Free energy of the Ising ferromagnet in a field on the pyrochlore lattice

The infinite pyrochlore lattice has sites A, B, C and D in each cell (x,y,z). The bonds are A–B, A–B(−1,0,0), A–C, A–C(0,−1,0), A–D, A–D(0,0,−1), B–C, B–C(1,−1,0), B–D, B–D(1,0,−1), C–D, C–D(0,1,−1) and their translates, where a bare letter means cell 0. Each site has a spin + or −, and δᵢⱼ is 1 for equal spins and 0 otherwise, while uᵢ is 1 for + and 0 for −. The Boltzmann weight has a factor (6/5)^δᵢⱼ for each bond and (4/3)^uᵢ for each site. Up to a shift of the energy's zero, that is H = −ΣJσᵢσⱼ − hΣσᵢ with βJ = 0.091 and βh = 0.144. Z sums these weights on a box of N sites with free boundaries. Bound p = lim (ln Z)/N, which is −βf per site.

Bounds are rounded outwards (lower ones down, upper ones up). Gaps and percentages come from the printed numbers.

Give the states +, − independent probabilities (7/11, 4/11) on every site. By Gibbs–Bogoliubov, p is at least any state's entropy plus its mean log weight, here 0.6555 + (195/121) ln(6/5) + (7/11) ln(4/3), so p ≥ 1.1323.

Order the sites by z, then y, then x, then letter, and write the weight as a product of one factor W per site, which depends on that site and on a few earlier ones, its shield. Summing over the last site turns its W into a number R(shield), and so on backwards, so each site multiplies Z by between min R and max R. Moving a positive factor from some sites in one W to their translates in another leaves p unchanged, and can make R more even. Each site is numbered 0, and its shield 1, 2, … is the first k of its list.
A: B(−1,0,0), C(0,−1,0), D(0,0,−1), D(0,1,−1), C(1,−1,0), D(1,0,−1), D(1,1,−1), D(−1,0,0), D(1,−1,0), D(0,−1,0)
B: A, C(1,−1,0), D(1,0,−1), D(0,1,−1), D(1,1,−1), C(2,−1,0), D(2,0,−1), D(1,−1,0), D(−1,0,0), D(0,−1,0)
C: B, A, D(0,1,−1), D(0,2,−1), D(−1,2,−1), D(1,1,−1), C(−1,0,0), D(−1,1,−1), D(−1,0,0), D(1,−1,0)
D: C, B, A, D(−1,0,0), D(1,−1,0), D(0,−1,0), D(1,1,−1), D(2,−1,0), D(0,1,−1), D(−1,−1,0)

With nothing moved, only the sites that interact with site 0 matter.
A: W = (6/5)^(δ₀₁ + δ₀₂ + δ₀₃) · (4/3)^u₀, so R(+++) = 288/125 + 1 = 413/125, R(++−) = R(+−+) = R(−++) = 48/25 + 6/5 = 78/25, R(+−−) = R(−+−) = R(−−+) = 8/5 + 36/25 = 76/25, R(−−−) = 4/3 + 216/125 = 1148/375.
B: W = (6/5)^(δ₀₁ + δ₀₂ + δ₀₃) · (4/3)^u₀, so R(+++) = 288/125 + 1 = 413/125, R(++−) = R(+−+) = R(−++) = 48/25 + 6/5 = 78/25, R(+−−) = R(−+−) = R(−−+) = 8/5 + 36/25 = 76/25, R(−−−) = 4/3 + 216/125 = 1148/375.
C: W = (6/5)^(δ₀₁ + δ₀₂ + δ₀₃) · (4/3)^u₀, so R(+++) = 288/125 + 1 = 413/125, R(++−) = R(+−+) = R(−++) = 48/25 + 6/5 = 78/25, R(+−−) = R(−+−) = R(−−+) = 8/5 + 36/25 = 76/25, R(−−−) = 4/3 + 216/125 = 1148/375.
D: W = (6/5)^(δ₀₁ + δ₀₂ + δ₀₃) · (4/3)^u₀, so R(+++) = 288/125 + 1 = 413/125, R(++−) = R(+−+) = R(−++) = 48/25 + 6/5 = 78/25, R(+−−) = R(−+−) = R(−−+) = 8/5 + 36/25 = 76/25, R(−−−) = 4/3 + 216/125 = 1148/375.
Hence 76/25 × 76/25 × 76/25 × 76/25 ≤ e^(4p) ≤ 413/125 × 413/125 × 413/125 × 413/125, and 1.111 ≤ p ≤ 1.196.

At k = 3, move factors from 1 of A to 0 of B; 2 of A to 0 of C; 1 of B to 0 of A; 2 of B to 0 of C; 2 of C to 0 of A; 1 of C to 0 of B and 3 of C to 0 of D.
A: W = (6/5)^(δ₀₁ + δ₀₂ + δ₀₃) · (4/3)^u₀ · (25/26)^(−2u₀ + u₁ + u₂), so R(+++) = 2.304 + 0.925 = 3.229, R(++−) = 1.920 + 1.109 = 3.029, R(+−+) = R(−++) = 1.997 + 1.154 = 3.151, R(+−−) = R(−+−) = 1.664 + 1.385 = 3.049, R(−−+) = 1.731 + 1.440 = 3.171, R(−−−) = 1.442 + 1.728 = 3.170.
B: W = (6/5)^(δ₀₁ + δ₀₂ + δ₀₃) · (4/3)^u₀ · (26/25)^(2u₀ − u₁ − u₂), so R(+++) = 2.304 + 0.925 = 3.229, R(++−) = 1.920 + 1.109 = 3.029, R(+−+) = R(−++) = 1.997 + 1.154 = 3.151, R(+−−) = R(−+−) = 1.664 + 1.385 = 3.049, R(−−+) = 1.731 + 1.440 = 3.171, R(−−−) = 1.442 + 1.728 = 3.170.
C: W = (6/5)^(δ₀₁ + δ₀₂ + δ₀₃) · (4/3)^u₀ · (26/25)^(2u₀ − u₁ − u₂ − u₃), so R(+++) = 2.215 + 0.889 = 3.104, R(++−) = R(+−+) = R(−++) = 1.920 + 1.109 = 3.029, R(+−−) = R(−+−) = R(−−+) = 1.664 + 1.385 = 3.049, R(−−−) = 1.442 + 1.728 = 3.170.
D: W = (6/5)^(δ₀₁ + δ₀₂ + δ₀₃) · (4/3)^u₀ · (26/25)^u₀, so R(+++) = 2.396 + 1 = 3.396, R(++−) = R(+−+) = R(−++) = 1.997 + 1.200 = 3.197, R(+−−) = R(−+−) = R(−−+) = 1.664 + 1.440 = 3.104, R(−−−) = 1.387 + 1.728 = 3.115.
Hence, rounding outwards, 3.029 × 3.029 × 3.029 × 3.104 ≤ e^(4p) ≤ 3.229 × 3.229 × 3.171 × 3.397, and 1.114 ≤ p ≤ 1.181.

Next, arbitrary moved factors are optimized for each side separately, the lower one by a local search. The upper bound is then the Markov entropy decomposition, which replaces the entropy per site by that of a site given its shield. Gaps are relative to Δ = p − 1.1105, the gain over uniformly random states, which is 0.0340 at the midpoint of the best bounds.
k | shield states | p ≥ | p ≤ | gap/Δ | time
3 | 32 | 1.139 | 1.151 | 35% | 0.1 s
4 | 64 | 1.1415 | 1.1476 | 18% | 0.2 s
5 | 128 | 1.1427 | 1.1474 | 14% | 0.2 s
6 | 256 | 1.1439 | 1.1451 | 3.5% | 0.3 s
7 | 512 | 1.14419 | 1.14484 | 1.9% | 0.5 s
8 | 1,024 | 1.14430 | 1.14464 | 1.0% | 1 s
9 | 2,048 | 1.14432 | 1.14461 | 0.85% | 3 s
10 | 4,096 | 1.14434 | 1.14458 | 0.71% | 7 s

The Bethe approximation, 1.1431, lies 3.6% of Δ below the best lower bound. At k = 7, the upper bound is 1.196 with nothing moved, 1.1651 with one-site factors, 1.14510 with pairs and 1.14484 with triples, as with all factors.

The local distribution that attains the k = 10 upper bound has, uncertified, ⟨δᵢⱼ⟩ = 0.585 and ⟨uᵢ⟩ = 0.635, against 0.537 and 0.636 in the product state. With the weight (4/3)^(uᵢ) changed to w^(uᵢ), w = 80/63 gives p ≤ 1.11410 and w = 7/5 gives p ≤ 1.17610. As p is convex in ln w, with slope ⟨uᵢ⟩, chords to p ≥ 1.14434 prove 0.619 ≤ ⟨uᵢ⟩ ≤ 0.651, averaged over sites.